The quantum defect of the 1s np series around a charge 2 with an inner particle of mass 9 and charge −1

In atomic units and in the continuum, with a fixed centre, H = p₁²/18 + p₂²/2 − 2/r₁ − 2/r₂ + 1/r₁₂. Write its levels with L = 1 and odd parity as −18 + εₙ, for n = 2, 3, …, and bound εₙ.

Final and intermediate bounds are rounded outwards (lower ones down, upper ones up), with their coefficients rounded in the safe direction. Gaps come from the printed bounds.

1. Projection. Let P put particle 1 in e^(−18r), at −18. States orthogonal to P lie above −9/2 − 2 = −13/2 even without repulsion. As ⟨r₁²⟩ = 1/108 ≤ 0.0963², Pr₁₂P ≤ √(r² + 0.0963²)P, with r = r₂. By Cauchy–Schwarz 1/r₁₂ ≥ P(Pr₁₂P)⁻¹P, so the εₙ lie above the p levels of V = −2/r + 1/√(r² + 0.0963²).

2. Tangents. With y = r/0.0963, the repulsion is 0.0963f(y)/r², where f = y²/√(1 + y²). Its slope y(y² + 2)/(1 + y²)^(3/2) rises until y = √2 and then stays above 1, so f lies above its tangents of slope at most 1, whose coefficients are rounded down here. Each gives a Coulomb potential with a 1/r² term, which is solved by lowering ℓ and n by some δ. The rows include the best of six tangents tried.
At y = 8/15, the line 0.836y − 0.196 gives V ≥ −1.164/r − 0.0189/r², δ = 1.5 − √(1.5² − 0.0378) ≤ 0.0127 and ε₂ ≥ −1.164²/(2·1.9873²) ≥ −0.17154.
At y = 3/4, the line 0.984y − 0.288 gives V ≥ −1.016/r − 0.0278/r², δ = 1.5 − √(1.5² − 0.0556) ≤ 0.0187 and ε₂ ≥ −1.016²/(2·1.9813²) ≥ −0.13148.
At y² = (√5 − 1)/2, the line y − 0.301 gives V ≥ −1/r − 0.0290/r², δ = 1.5 − √(1.5² − 0.058) ≤ 0.0195 and ε₂ ≥ −1²/(2·1.9805²) ≥ −0.12748.

3. Trial states. The cloud of e^(−18r) has the potential 1/r − (18 + 1/r)e^(−36r) < 1/r. So outer orbitals of charge 1 give εₙ ≤ −1/(2n²), by min–max. In particular ε₂ ≤ −1/8 = −0.125.

Result: −0.12748 ≤ ε₂ ≤ −0.125. Relative to the fully screened binding energy, 1/8, the gaps are 37.2% (slope 0.836), 5.2% (slope 0.984) and 2.0% (slope 1). Higher up, with the best of these lines each time:
−0.05629 ≤ −1²/(2·2.9805²) ≤ ε₃ ≤ −1/18 ≤ −0.05555
−0.03156 ≤ −1²/(2·3.9805²) ≤ ε₄ ≤ −1/32 = −0.03125
−0.013980 ≤ −1²/(2·5.9805²) ≤ ε₆ ≤ −1/72 ≤ −0.013888
−0.0012525 ≤ −1²/(2·19.9805²) ≤ ε₂₀ ≤ −1/800 = −0.00125
Every member's quantum defect lies between 0 and 0.0195.

Second case. With a fixed centre, H = p₁²/18 + p₂²/2 − 3/r₁ − 3/r₂ + 1/r₁₂. Write its levels with L = 1 and odd parity as −81/2 + εₙ, for n = 2, 3, …, and bound εₙ.

1. Projection. Let P put particle 1 in e^(−27r), at −81/2. States orthogonal to P lie above −81/8 − 9/2 = −117/8 even without repulsion. As ⟨r₁²⟩ = 1/243 ≤ 0.0642², Pr₁₂P ≤ √(r² + 0.0642²)P, with r = r₂. By Cauchy–Schwarz 1/r₁₂ ≥ P(Pr₁₂P)⁻¹P, so the εₙ lie above the p levels of V = −3/r + 1/√(r² + 0.0642²).

2. Tangents. With y = r/0.0642, the repulsion is 0.0642f(y)/r², where f = y²/√(1 + y²).
At y = 8/15, the line 0.836y − 0.196 gives V ≥ −2.164/r − 0.0126/r², δ = 1.5 − √(1.5² − 0.0252) ≤ 0.00843 and ε₂ ≥ −2.164²/(2·1.99157²) ≥ −0.59033.
At y = 3/4, the line 0.984y − 0.288 gives V ≥ −2.016/r − 0.0185/r², δ = 1.5 − √(1.5² − 0.037) ≤ 0.0124 and ε₂ ≥ −2.016²/(2·1.9876²) ≥ −0.51440.
At y² = (√5 − 1)/2, the line y − 0.301 gives V ≥ −2/r − 0.0194/r², δ = 1.5 − √(1.5² − 0.0388) ≤ 0.0130 and ε₂ ≥ −2²/(2·1.987²) ≥ −0.50657.

3. Trial states. The cloud of e^(−27r) has the potential 1/r − (27 + 1/r)e^(−54r) < 1/r. So outer orbitals of charge 2 give εₙ ≤ −2/n², by min–max. In particular ε₂ ≤ −1/2 = −0.5.

Result: −0.50657 ≤ ε₂ ≤ −0.5. Relative to the fully screened binding energy, 1/2, the gaps are 18.1% (slope 0.836), 2.9% (slope 0.984) and 1.3% (slope 1). Higher up, with the best of these lines each time:
−0.2242 ≤ −2²/(2·2.987²) ≤ ε₃ ≤ −2/9 ≤ −0.2222
−0.12582 ≤ −2²/(2·3.987²) ≤ ε₄ ≤ −1/8 = −0.125
−0.05580 ≤ −2²/(2·5.987²) ≤ ε₆ ≤ −1/18 ≤ −0.05555
−0.0050066 ≤ −2²/(2·19.987²) ≤ ε₂₀ ≤ −1/200 = −0.005
Every member's quantum defect lies between 0 and 0.0130.

Third case. With a fixed centre, H = p₁²/18 + p₂²/2 − 4/r₁ − 4/r₂ + 1/r₁₂. Write its levels with L = 1 and odd parity as −72 + εₙ, for n = 2, 3, …, and bound εₙ.

1. Projection. Let P put particle 1 in e^(−36r), at −72. States orthogonal to P lie above −18 − 8 = −26 even without repulsion. As ⟨r₁²⟩ = 1/432 ≤ 0.0482², Pr₁₂P ≤ √(r² + 0.0482²)P, with r = r₂. By Cauchy–Schwarz 1/r₁₂ ≥ P(Pr₁₂P)⁻¹P, so the εₙ lie above the p levels of V = −4/r + 1/√(r² + 0.0482²).

2. Tangents. With y = r/0.0482, the repulsion is 0.0482f(y)/r², where f = y²/√(1 + y²).
At y = 8/15, the line 0.836y − 0.196 gives V ≥ −3.164/r − 0.00945/r², δ = 1.5 − √(1.5² − 0.0189) ≤ 0.00632 and ε₂ ≥ −3.164²/(2·1.99368²) ≥ −1.2594.
At y = 3/4, the line 0.984y − 0.288 gives V ≥ −3.016/r − 0.0139/r², δ = 1.5 − √(1.5² − 0.0278) ≤ 0.00930 and ε₂ ≥ −3.016²/(2·1.9907²) ≥ −1.1477.
At y² = (√5 − 1)/2, the line y − 0.301 gives V ≥ −3/r − 0.0146/r², δ = 1.5 − √(1.5² − 0.0292) ≤ 0.00977 and ε₂ ≥ −3²/(2·1.99023²) ≥ −1.1361.

3. Trial states. The cloud of e^(−36r) has the potential 1/r − (36 + 1/r)e^(−72r) < 1/r. So outer orbitals of charge 3 give εₙ ≤ −9/(2n²), by min–max. In particular ε₂ ≤ −9/8 = −1.125.

Result: −1.1361 ≤ ε₂ ≤ −1.125. Relative to the fully screened binding energy, 9/8, the gaps are 11.9% (slope 0.836), 2.0% (slope 0.984) and 0.99% (slope 1). Higher up, with the best of these lines each time:
−0.5033 ≤ −3²/(2·2.99023²) ≤ ε₃ ≤ −1/2 = −0.5
−0.2827 ≤ −3²/(2·3.99023²) ≤ ε₄ ≤ −9/32 ≤ −0.2812
−0.12541 ≤ −3²/(2·5.99023²) ≤ ε₆ ≤ −1/8 = −0.125
−0.011261 ≤ −3²/(2·19.99023²) ≤ ε₂₀ ≤ −9/800 = −0.01125
Every member's quantum defect lies between 0 and 0.00977.